Bose–Hubbard model on the anisotropic triangular lattice at filling 1

Each site of the infinite anisotropic triangular lattice (parallel chains, joined by zigzag bonds) holds any number of bosons, n = b†b. A site has 2 chain bonds and 4 zigzag bonds.
H = −Σ_chain K_ij − ¼ Σ_zigzag K_ij + Σ u_i, with K_ij = b_i†b_j + h.c. and u = n(n − 1).
Bound e, the lowest energy per site at mean density ⟨n⟩ = 1.

Bounds and percentage ranges are rounded outwards (lower ends down, upper ends up). Gaps and other percentages come from the printed numbers.

Anderson's bound writes H as a sum of overlapping cluster Hamiltonians h, each at least its lowest level. A chemical potential handles the density: replacing u by v = u + 1.2n shifts e by 1.2. Each h conserves N = Σ n, so small N can be diagonalized (levels at or near the minimum are rounded down, to certified floors). For the tail of large N, h is bounded by a sum of one-site floors, since ±K_ij ≤ n_i + n_j.
A chain bond has h = −K₁₂ + (1/3)(v₁ + v₂). On |1, 1⟩, |2, 0⟩ (symmetrized) it is [0.8, −2; −2, 22/15]. For N = 0…4 the lowest levels are 0, −0.6, −0.8943, −0.87, −0.524. For whole n the floor is (1/3)n² − (14/15)n ≥ 0.7n − 29/15 on each end, so h ≥ 0.7N − 58/15, which is at least −0.3667 from N = 5 on.
A zigzag bond has 1/4 times the h of a chain bond.
So e ≥ −1.2 − 0.8943 + 2 × (−0.2236) ≥ −2.542.

For the star of bonds around a site, let h be 0.57u + 0.65n at the centre, plus the mean of 0.29u + 0.55n − K over its 2 chain neighbours, plus the mean of 0.14u + 0.29n − 0.5K over its 4 zigzag neighbours. For N = 0…10 the lowest levels are 0, −0.331, −0.531, −0.656, −0.735, −0.783, −0.8048, −0.805, −0.785, −0.746, −0.689, and none is below −0.614 from there to N = 18. For whole n the floor is 0.57n² − 1.42n ≥ 0.2n − 1.05 on the centre, 0.145n² − 0.37n ≥ 0.2n − 0.56 on each of 2 tips and 0.035n² − 0.0875n ≥ 0.2n − 0.59 on each of 4 tips, so h ≥ 0.2N − 4.53, which is at least −0.73 from N = 19 on. The stars add up to H with u replaced by u + 1.49n, so e ≥ −1.49 − 0.805 ≥ −2.295.

Trial states bound e from above. The best Gutzwiller product of one-site states that was found has probabilities P(0), P(1), … ≈ 0.289, 0.466, 0.205, 0.037, 0.003, <0.001, … with |⟨b⟩| = 0.98. From its unrounded amplitudes, on-site energy 0.674 and hopping −2.869 give e ≤ −2.195. Products of clusters of 2 sites, holding 1/2 of the chain bonds, give −2.206. Those of 3 sites, holding 2/3 of the chain bonds, give −2.210. Those of 4 sites, holding 3/4 of the chain bonds, give −2.212.

In the table, a cluster's bonds first have equal weights within a class, each with its share of its ends. Then each u, n and bond gets its own weight. The chemical potential is optimized for every entry. Sectors up to the listed N are certified one by one, on symmetric states, which hold the lowest level by Perron–Frobenius. A star's rim is the bonds among its tips. Gaps from the reweighted bounds to −2.212 are relative to T = 2.87, the size of the hopping energy in the cluster product.
clusters | sites | N ≤ | states in the largest sector | e ≥ (equal) | e ≥ (reweighted) | gap | seconds
bonds | 2, 2 | 24 | 13 | −2.542 | −2.542 | 11% | 0.1
triangles | 3 | 8 | 25 | −2.420 | −2.416 | 7.1% | 0.08
two triangles on one bond | 4, 4 | 10 | 146 | −2.372 | −2.369 | 5.5% | 0.3
stars | 7 | 17 | 5104 | −2.297 | −2.295 | 2.9% | 1
stars with their rims | 7 | 17 | 25773 | −2.308 | −2.295 | 2.9% | 8

Once averaged over the lattice's symmetries, a state has the same ⟨n⟩, ⟨u⟩ and ⟨K⟩ throughout each class, and reweighting exploits that. The optimum of the equally weighted stars with their rims has these uncertified averages:
part | averages | its best share of the class's u or K
α: 1 site of degree 6 | ⟨n⟩ = 1.00, ⟨u⟩ = 0.610 | 0.54
β: 2 sites of degree 3 | ⟨n⟩ = 0.99, ⟨u⟩ = 0.576 | 0.27
γ: 4 sites of degree 3 | ⟨n⟩ = 1.01, ⟨u⟩ = 0.577 | 0.19
2 chain bonds α–β | ⟨K⟩ = 1.93 | 0.94
4 zigzag bonds α–γ | ⟨K⟩ = 1.88 | 1.00
4 zigzag bonds β–γ | ⟨K⟩ = 1.88 | <0.01
2 chain bonds γ–γ | ⟨K⟩ = 1.97 | 0.06
After reweighting, ⟨u⟩ = 0.599 on sites, ⟨K⟩ = 1.94 on chain bonds and ⟨K⟩ = 1.90 to 1.91 on zigzag bonds. Leaving the weights of n, of u or of the bonds unoptimized gives −2.301, −2.307 or −2.307. With all weights free, also making equivalent sites agree on every P(n) up to n = 4 adds nothing visible. At the reweighted optimum (−2.295) the 7-site cluster has N = 7, and P(n) ≈ 0.268, 0.496, 0.207, 0.028, 0.001, <0.001, … on a site of degree 6, against 0.283, 0.473, 0.206, 0.035, 0.003, <0.001, … in the cluster product. Thus −2.295 ≤ e ≤ −2.212, and the Gutzwiller bound is too high by 0.59% to 3.5% of T.

With the hopping scaled by s, using reweighted stars:
s | e ≥ | Gutzwiller e ≤ | its largest |⟨b⟩|
1/4 | −0.256 | −0.189 | 0.83
1/2 | −0.883 | −0.801 | 0.94
3/4 | −1.578 | −1.485 | 0.97
5/4 | −3.023 | −2.918 | 0.98
3/2 | −3.757 | −3.647 | 0.99
2 | −5.234 | −5.119 | 0.99
As e is concave in s, the true hopping energy at s = 1 is at least (−5.234 + 2.212)/1 = −3.022 and at most (−2.212 + 0.883)/0.5 = −2.658.